Casimir bounds for spins 1 on a polyhedron of 13 triangles and 1 nonagon

All 12 sites have spin s = 1. H = Σ J Sᵢ·Sⱼ over 24 bonds:
J = 1 on the path 1–2–…–12, 1–9, 1–11, 2–11, 3–11, 3–12, 4–12, 5–12, 6–10, 6–12, 7–10, 8–10, 9–11, 10–12
Bound E₀, the lowest of its 531,441 energies, by splitting H into solvable pieces.

Bounds are rounded outwards (lower ones down, upper ones up). Gaps, the slack and its shares come from the printed numbers.

If H is a sum of pieces, E₀ is at least the sum of their lowest eigenvalues. S(A) sums the spins on the sites A, so S(A)² = Σ s(s+1) + 2Σ Sᵢ·Sⱼ. Two such spins of sizes a and b, coupled to c (written a ⊗ b → c), have S(A)·S(B) = [c(c+1) − a(a+1) − b(b+1)]/2. Images are under the 6 symmetries generated by (1 2)(3 9)(4 8)(5 7)(10 12) and (1 4 7)(2 5 8)(3 6 9)(10 11 12).

Minimizing each bond, E₀ ≥ −24×1×(1 + 1) = −48. That would need S₁₀·S(6,7,8,9,11,12) = −6×2 = −12, below its minimum −7.

A star is a site with some of its neighbours. A linear program shares the couplings among stars:
  0.5 S₁₀·S(6,7,8,9,11,12) ≥ −0.5×1×(6 + 1) = −3.5; likewise S₁₁·S(1,2,3,9,10,12) and S₁₂·S(3,4,5,6,10,11)
  0.5 S₃·S(2,4,11,12) ≥ −0.5×1×(4 + 1) = −2.5; likewise S₆·S(5,7,10,12) and S₉·S(1,8,10,11)
  0.5 S₁·S(2,9,11) ≥ −0.5×1×(3 + 1) = −2 [6 images]
Pairs in several pieces get their full J: 2×0.5 = 1 on 1–2, 1–9, 1–11, 3–11, 10–11 (and pairs equivalent by symmetry). So E₀ ≥ −3×3.5 − 3×2.5 − 6×2 = −30. No weights do better: ⟨Sᵢ·Sⱼ⟩ = −2 on 1–2, 4–5, 7–8; −1 on 1–9, 1–11, 2–3, 2–11, 3–4, 4–12, 5–6, 5–12, 6–7, 7–10, 8–9, 8–10, 10–11, 10–12, 11–12; −1.5 on 3–11, 3–12, 6–10, 6–12, 9–10, 9–11 obeys all such inequalities at this energy. But it makes S(1,2,11)² = 6 + 2×(−2 − 2×1) = −2, below its minimum 0.

Adding triangles:
  (1/3) S₁·S(2,9) ≥ −(1/3)×1×(2 + 1) = −1; likewise S₂·S(1,3), S₄·S(3,5), S₅·S(4,6), S₇·S(6,8) and S₈·S(7,9)
  (1/6) S(1,2,11)² ≥ 0; likewise S(4,5,12)² and S(7,8,10)²
  (1/3) S(1,9,11)² ≥ 0; likewise S(2,3,11)², S(3,4,12)², S(5,6,12)², S(6,7,10)² and S(8,9,10)²
  (1/6) S(3,11,12)² ≥ 0; likewise S(6,10,12)² and S(9,10,11)²
  (1/3) S(10,11,12)² ≥ 0
Pairs in several pieces get their full J: 3×1/3 = 1 on 1–2; 2/3 + 1/3 = 1 on 1–9, 1–11, 3–11, 10–11 (and pairs equivalent by symmetry). Subtract the squares' s(s+1) terms, 10×2 = 20. So E₀ ≥ −6×1 − 20 = −26. Bicliques such as S(1,3)·S(2,11) gain nothing.

S(A)², S(B)² and S(A)·S(B) commute, so mixed pieces are solvable too, bonded or not:
  0.288 S₁₀·S(6,7,8,9,11,12) + 0.048 S(6,7,8,9,11,12)² is least at 1 ⊗ 3 → 2: 0.288×(−4) + 0.048×12 = −0.576 [3 images]
  −0.048 S(1,5)·S(3,10,11,12) + 0.029 S(3,10,11,12)² is least at 2 ⊗ 1 → 3: −0.048×2 + 0.029×2 = −0.038 [3 images]
  −0.048 S(1,9)·S(3,10,12) + 0.036 S(1,9)² + 0.006 S(3,10,12)² is least at 2 ⊗ 3 → 5: −0.048×6 + 0.036×6 + 0.006×12 = 0 [6 images]
  0.38 S₃·S(2,4,11,12) + 0.051 S(2,4,11,12)² is least at 1 ⊗ 3 → 2: 0.38×(−4) + 0.051×12 = −0.908 [3 images]
  0.452 S₁·S(2,9,11) + 0.103 S(2,9,11)² is least at 1 ⊗ 2 → 1: 0.452×(−3) + 0.103×6 = −0.738 [6 images]
  0.008 S(3,10)·S(11,12) − 0.089 S(3,10)² + 0.006 S(11,12)² is least at 2 ⊗ 2 → 0: 0.008×(−6) − 0.089×6 + 0.006×6 = −0.546 [3 images]
  −0.206 S₁·S₃ ≥ −0.206×1×1 = −0.206; likewise S₂·S₉, S₃·S₅, S₄·S₆, S₆·S₈ and S₇·S₉
  −0.102 S₁·S₈ ≥ −0.102×1×1 = −0.102; likewise S₂·S₄ and S₅·S₇
  −0.102 S₁·S₁₀ ≥ −0.102×1×1 = −0.102; likewise S₂·S₁₂, S₄·S₁₁, S₅·S₁₀, S₇·S₁₂ and S₈·S₁₁
Pairs in several pieces get their full J: 2×0.452 + 0.096 = 1 on 1–2; 0.206 + 0.096 − 2×0.048 − 0.206 = 0 on 1–3; 0.102 − 0.102 = 0 on 1–8; 0.452 + 0.38 + 0.096 + 0.072 = 1 on 1–9; 0.102 + 0.096 − 2×0.048 − 0.102 = 0 on 1–10; 0.452 + 0.288 + 0.206 + 0.102 − 0.048 = 1 on 1–11; 0.096 − 2×0.048 = 0 on 1–12, 3–6; 2×0.096 + 0.058 + 2×0.012 − 2×0.048 − 0.178 = 0 on 3–10; 0.38 + 0.288 + 0.206 + 0.096 + 0.058 + 0.012 + 0.008 − 0.048 = 1 on 3–11; 2×0.288 + 0.102 + 0.096 + 3×0.058 + 3×0.012 + 2×0.008 = 1 on 10–11 (and pairs equivalent by symmetry). Subtract the squares' s(s+1) terms, 3.72×2 = 7.44. So E₀ ≥ −3×0.576 − 3×0.038 − 3×0.908 − 6×0.738 − 3×0.546 − 6×0.206 − 3×0.102 − 6×0.102 − 7.44 = −20.226.

Any state's mean energy bounds E₀ from above. A collinear state with 2, 3, 5, 7, 9, 10 down frustrates 1–11, 2–3, 4–12, 6–12, 7–10, 9–10, 11–12 and gives −17×1 + 7×1 = −10. In a coupled state Sᵢ acts as gᵢS(A) (projection theorem), with g = 1 at first. Joining A to B adds the energy K times the product S(A)·S(B), where K = Σ J gᵢgⱼ over the bonds between them:
  Align S(2,9) to 2: g = 1/2.
  Align S(3,5) to 2: g = 1/2.
  Align S(6,8) to 2: g = 1/2.
  S₁ with S(2,9), 1 ⊗ 2 → 1: product (2 − 2 − 6)/2 = −3, K = 2×1×(1/2) = 1, energy −3; g scales by (2 − 3)/2 = −1/2 and 3/2.
  S(3,5) with S₄, 2 ⊗ 1 → 1: product (2 − 6 − 2)/2 = −3, K = 2×1×(1/2) = 1, energy −3; g scales by (6 − 3)/2 = 3/2 and −1/2.
  S(3,4,5) with S₁₀, 1 ⊗ 1 → 2: product (6 − 2 − 2)/2 = 1, K = 0, energy 0; g scales by 1/2 and 1/2.
  S(6,8) with S₇, 2 ⊗ 1 → 1: product (2 − 6 − 2)/2 = −3, K = 2×1×(1/2) = 1, energy −3; g scales by (6 − 3)/2 = 3/2 and −1/2.
  S(1,2,9) with S₁₂, 1 ⊗ 1 → 2: product (6 − 2 − 2)/2 = 1, K = 0, energy 0; g scales by 1/2 and 1/2.
  S(1,2,9,12) with S(3,4,5,10), 2 ⊗ 2 → 2: product (6 − 6 − 6)/2 = −3, K = 1×(3/8)×(3/8) + 3×1×(3/8)×(1/2) + 1×(−1/4)×(1/2) + 1×(1/2)×(1/2) = 53/64, energy −159/64; g scales by 1/2 and 1/2.
  S(1…5,9,10,12) with S₁₁, 2 ⊗ 1 → 1: product (2 − 6 − 2)/2 = −3, K = 1×(−1/8) + 3×1×(3/16) + 2×1×(1/4) = 0.9375, energy −2.8125; g scales by (6 − 3)/2 = 3/2 and −1/2.
  S(1…5,9,10,11,12) with S(6,7,8), 1 ⊗ 1 → 0: product (0 − 2 − 2)/2 = −2, K = 2×1×(9/32)×(3/4) + 3×1×(3/8)×(3/4) + 1×(−1/2)×(3/8) = 69/64, energy −69/32.
So E₀ ≤ −3×3 − 159/64 − 2.8125 − 69/32 = −1053/64, with S = 0.

method | certified E₀ | relative gap to −17.980
24 bonds | ≥ −48.000 | 167%
+ 228 stars | ≥ −30.000 | 67%
+ 13 triangles | ≥ −26.000 | 45%
+ 15 bicliques | ≥ −26.000 | 45%
39 pieces as above | ≥ −20.226 | 12%
best mixed pieces found on pairs, ≤ 6 connected sites, stars or bicliques (0.2 s) | ≥ −19.986 | 11%
SDP, ⟨O†O⟩ ≥ 0 for O linear in the spins (14 moments, <0.1 s) | ≥ −25.915 | 44%
SDP, O quadratic (408 moments, 0.3 s) | ≥ −18.507 | 2.9%
collinear | ≤ −10.000 | 44%
coupled | ≤ −16.453 | 8.5%
matrix-product state (80 multiplets kept, S = 0, 1 s) | ≤ −17.980 | 0

Uncertified ⟨Sᵢ·Sⱼ⟩, averaged over images, in the matrix-product state (coupled state in brackets): −1.448 (−1.500) on 1–2, −1.058 (−0.961) on 1–9, −0.231 (−0.094) on 1–11, −0.640 (−0.563) on 3–11, −0.689 (−0.750) on 10–11. The last split's slack, −17.98 + 20.226 = 2.246, divides among its pieces by how far their means in that state (from unrounded correlations) exceed their minima:
piece | mean | minimum | share with images
0.452 S₁·S(2,9,11) + 0.103 S(2,9,11)² | −0.631 | −0.738 | 29%
−0.048 S(1,9)·S(3,10,12) + 0.036 S(1,9)² + 0.006 S(3,10,12)² | 0.062 | 0 | 17%
0.38 S₃·S(2,4,11,12) + 0.051 S(2,4,11,12)² | −0.826 | −0.908 | 11%
−0.102 S₁·S₈ | −0.023 | −0.102 | 11%
−0.206 S₁·S₃ | −0.167 | −0.206 | 10%
−0.102 S₁·S₁₀ | −0.075 | −0.102 | 7%
−0.048 S(1,5)·S(3,10,11,12) + 0.029 S(3,10,11,12)² | 0.013 | −0.038 | 7%
0.008 S(3,10)·S(11,12) − 0.089 S(3,10)² + 0.006 S(11,12)² | −0.503 | −0.546 | 6%
0.288 S₁₀·S(6,7,8,9,11,12) + 0.048 S(6,7,8,9,11,12)² | −0.551 | −0.576 | 3%
Rounding makes the shares total 101%.